Three bosons in a quartic double well, in one dimension

Three bosons (ħ = m = 1) move in the continuum on the whole line, in the potential v(x) = 0.05x⁴ − 0.1x². They have the Gaussian repulsion w(r) = 2 exp(−r²). E is the lowest level, and E′ the second level.

Bounds, including those on v, orbital energies and Onsager's cost, are rounded outwards (lower ones down, upper ones up). Tabulated gaps and the percentage recovered come from the printed numbers.

Cutting the line at ±5 with Neumann conditions can only lower E, and v ≥ 28.750 outside. With one, two or three particles out there, their repulsion dropped and the rest bounded as below, the energy is at least 0.878 + 28.750 = 29.628, 0.160 + 2 × 28.750 = 57.660 or 3 × 28.750 = 86.250. So a lower bound for |x| < 5 holds on the whole line, up to 29.628.

Inside the cuts, orbitals 1 to 5 have energies of at least 0.160, 0.674, 1.452, 2.357, 3.367. Dropping w gives E ≥ 3 × 0.160 = 0.480.

Onsager: w is positive definite, so the three particles with countercharges 0.9, 1 and 0.9 at −1.5, 0 and 1.5 have energy ≥ 0, self-terms included. In place of their repulsion, v gains 0.9w(|x + 1.5|) + w(|x|) + 0.9w(|x − 1.5|), at a cost of ½(3 + 0.9² + 1² + 0.9²)w(0) + 1.8w(1.5) + 0.81w(3) ≤ 6.000. The new levels inside the cuts give E ≥ 3 × 2.221 − 6.000 = 0.663, recovering 10% of w's effect (about 1.76).

A preliminary trial state gives E ≤ 2.24. Bazley's inequality w ≥ P[P(w + c)⁻¹P]⁻¹P − c holds for any projection P and shift c > 0. If P keeps the orbital products with energy under the cutoff 2.24 + 3c, all others stay at or above 2.24, and a finite matrix gives the bound. Projected singly, the pairs in the orbitals (1,1,1), even or odd under exchange, would trade means for harmonic means:
pair | number | ⟨w⟩ | 1/⟨1/(w + 0.2)⟩ − 0.2
(1,1) even | 3 | 0.894 | 0.353
First order is about 0.480 + 3 × 0.894 ≈ 3.162. The cutoff 2.84 keeps eight states and gives 1.877. The best trial state's main configurations in the first eight orbitals have these uncertified weights.
orbitals | energy | in that matrix's lowest state | in the best trial state
(1,1,1) | 3 × 0.160 = 0.480 | 0.7117 | 0.5842
(1,1,3) | 2 × 0.160 + 1.452 = 1.772 | 0.1469 | 0.2036
(1,2,2) | 0.160 + 2 × 0.674 = 1.508 | 0.1387 | 0.1838
(3,3,3) | 3 × 1.452 = 4.356 | left out | 0.0057
(2,3,4) | 0.674 + 1.452 + 2.357 = 4.483 | left out | 0.0054
(2,2,5) | 2 × 0.674 + 3.367 = 4.715 | left out | 0.0045
(1,2,4) | 0.160 + 0.674 + 2.357 = 3.191 | left out | 0.0033
all others | – | 0.0027 | 0.0095

Rayleigh–Ritz with walls at ±5 gives upper bounds, and gaps are relative to w's effect, 1.76.
c | cutoff | Neumann states | lower | upper | gap | time
0.2 | 2.84 | 8 | 1.87 | 2.32 | 26% | 20 ms
1 | 5.24 | 21 | 2.223 | 2.245 | 1.3% | 20 ms
2 | 8.24 | 51 | 2.2350 | 2.2370 | 0.11% | 30 ms
5 | 17.24 | 215 | 2.236229 | 2.236265 | 0.0020% | 40 ms
10 | 32.24 | 777 | 2.2362523 | 2.2362555 | 0.00018% | 0.23 s
So 2.2362523 ≤ E ≤ 2.2362555. Even without w, the enclosures of the orbital energies would leave a gap of 2.6×10⁻⁶. The trial state has ⟨Σw⟩ ≈ 1.20 and largest natural occupations 2.502, 0.395, 0.091, 0.010.

The same method encloses the other states.
state | bound without w (inside the cuts) | main orbitals and weight | lower | upper | minus E
second level | 0.994 | (1,1,2), 51% | 3.0095136 | 3.0095168 | [0.7732581, 0.7732645]
third level | 1.508 | (1,1,1), 25% | 3.6187036 | 3.6187069 | [1.3824481, 1.3824546]

Other repulsions give:
w | E | E′ − E
0.2 exp(−r²) | [0.73547, 0.73548] | [0.54995, 0.54998]
0.5 exp(−r²) | [1.07263, 1.07264] | [0.60239, 0.60241]
exp(−r²) | [1.53611, 1.53613] | [0.67553, 0.67556]
3 exp(−r²) | [2.76056, 2.76060] | [0.85416, 0.85424]